Consistent marginals for the spin-(1, ½) Heisenberg chain with a field along z

Each cell n ∈ ℤ has spins aₙ and bₙ of lengths 1 and ½ (ħ = 1), and

H = Σₙ [aₙ·bₙ + bₙ·aₙ₊₁ − 0.75 (aᶻₙ + bᶻₙ)].

Bound the ground-state energy per cell, e, by requiring a cluster's density matrix to look translation invariant.

Gaps and percentages come from the printed, rounded numbers, unless stated otherwise.

On the consecutive sites a₁, b₁, a₂, b₂, a₃ (written a₁…a₃), sharing each term equally among its copies gives

K = (1/2) (a₁·b₁ + a₂·b₂ + b₁·a₂ + b₂·a₃) − (1/4) (aᶻ₁ + aᶻ₂ + aᶻ₃) − (3/8) (bᶻ₁ + bᶻ₂),

whose translates add up to H. The lowest sectors of K begin at −1.486 for total Sᶻ = 0 (26 states), −1.698 for 1 (22) and −1.90903 for 2 (13). So e ≥ −1.9091 (bounds are verified and rounded outwards). Averaged over translations, the true state has the same reduced density matrix (marginal) on a₁b₁a₂ and a₂b₂a₃, and minimizing ⟨K⟩ under that condition raises the bound to −1.8379. To see what matters, each row below requires one more operator to have the same mean on all its copies in the cluster. Each was picked for its gain and simplicity, from up to 13 tried at that step. Any last rows that gained almost nothing are left out.

operator | copies' means in the previous optimal density matrix | e ≥ | part of the full gain so far | lost if only this row is dropped (from unrounded values)
aᶻₙ | 0.86, 0.78, 0.86 | −1.9029 | 9% | 96%
aₙ·bₙ | −0.83, −0.64 | −1.8472 | 87% | 11%
bₙ·aₙ₊₁ | −0.69, −0.77 | −1.8394 | 98% | 11%

The multipliers of these conditions add terms that cancel between translates. Rounded, they give the certificate

K′ = 0.28 a₁·b₁ + 0.72 a₂·b₂ + 0.72 b₁·a₂ + 0.28 b₂·a₃ + 0.04 aᶻ₁ − 0.83 aᶻ₂ + 0.04 aᶻ₃ − 0.375 bᶻ₁ − 0.375 bᶻ₂.

The lowest sectors of K′ begin at −1.821 for total Sᶻ = 0, −1.83907 for 1 and −1.83972 for 2. So e ≥ −1.8398. The last row's −1.8394 uses the multipliers before rounding, and the full −1.8379 uses all the conditions, in separate certificates.

On a₁…a₄, equal shares give −1.8866, and equal marginals on a₁…a₃ and a₂…a₄ give −1.8311.

operator | copies' means in the previous optimal density matrix | e ≥ | part of the full gain so far | lost if only this row is dropped (from unrounded values)
aᶻₙ | 0.87, 0.77, 0.77, 0.87 | −1.8786 | 14% | 93%
aₙ·bₙ | −0.84, −0.73, −0.62 | −1.8417 | 81% | 7%
bₙ·aₙ₊₁ | −0.740, −0.699, −0.761 | −1.8343 | 94% | 7%
bᶻₙ | −0.258, −0.300, −0.258 | −1.8318 | 99% | 4%

Rounded, the multipliers of these conditions give

K″ = 0.14 a₁·b₁ + 0.5 a₂·b₂ + 0.36 a₃·b₃ + 0.36 b₁·a₂ + 0.5 b₂·a₃ + 0.14 b₃·a₄ + 0.02 aᶻ₁ − 0.395 aᶻ₂ − 0.395 aᶻ₃ + 0.02 aᶻ₄ − 0.18 bᶻ₁ − 0.39 bᶻ₂ − 0.18 bᶻ₃.

The lowest sectors of K″ begin at −1.809 for total Sᶻ = ½, −1.825 for 3/2 and −1.83394 for 5/2. So e ≥ −1.8340. The last row's −1.8318 uses the multipliers before rounding, and the full −1.8311 uses all the conditions, in separate certificates.

Matrix-product states of bond dimension χ give e ≤ −1.8225 (χ = 2), −1.8289 (χ = 4) and −1.8290 (χ = 8 to 32). The best product state found has −1.3750, so the correlation energy is about 0.4540. The table's three lower bounds impose no condition, equal means for the terms of H, and equal marginals. The gap from the third to −1.8290 is given relative to the correlation energy.

best cluster tried of each length | states | no condition | terms of H | marginals | gap | time
a₁b₁a₂ | 18 | −1.960 | −1.960 | −1.960 | 29% | 0.04 s
a₁…b₂ | 36 | −1.999 | −1.876 | −1.87501 | 10% | 0.06 s
a₁…a₃ | 108 | −1.9091 | −1.8394 | −1.8379 | 2.0% | 0.09 s
a₁…b₃ | 216 | −1.934 | −1.8382 | −1.8376 | 1.9% | 0.1 s
a₁…a₄ | 648 | −1.8866 | −1.8318 | −1.8311 | 0.46% | 1 s

Hence −1.8311 ≤ e ≤ −1.8290. The lower bound comes from the marginals on a₁…a₄, by a separate certificate that is not printed. On a₁…a₄, operators outside H close 25% of the gap left at −1.8318.

uncertified mean | optimum on 5 spins | on 7 | trial state
aₙ·bₙ | −0.730 | −0.728 | −0.727
bₙ·aₙ₊₁ | −0.730 | −0.728 | −0.727
aᶻₙ | 0.780 | 0.788 | 0.792
bᶻₙ | −0.277 | −0.288 | −0.292

The optimum has entropy 0.75 bits on a₁…a₃ but 1.01 on a₁b₁a₂, a drop that no translation-invariant state can have. On a₁…a₄ the drop is 0.25 bits.

With coefficient g on O = aᶻₙ + bᶻₙ, equal marginals within a₁…b₃ and freshly optimized trial states with χ ≤ 16 give:

g | e ≥ | e ≤ | product state | gap | ⟨O⟩ at the optimum | in the trial state
−0.375 | −1.6501 | −1.6415 | −1.1875 | 1.9% | 0.500 | 0.500
−0.75 | −1.8376 | −1.8290 | −1.3750 | 1.9% | 0.500 | 0.500
−1.125 | −2.0251 | −2.0165 | −1.5664 | 1.9% | 0.500 | 0.500
−1.5 | −2.2126 | −2.2040 | −1.8125 | 2.2% | 0.500 | 0.500
−2.25 | −2.729 | −2.692 | −2.516 | 21% | 0.833 | 0.862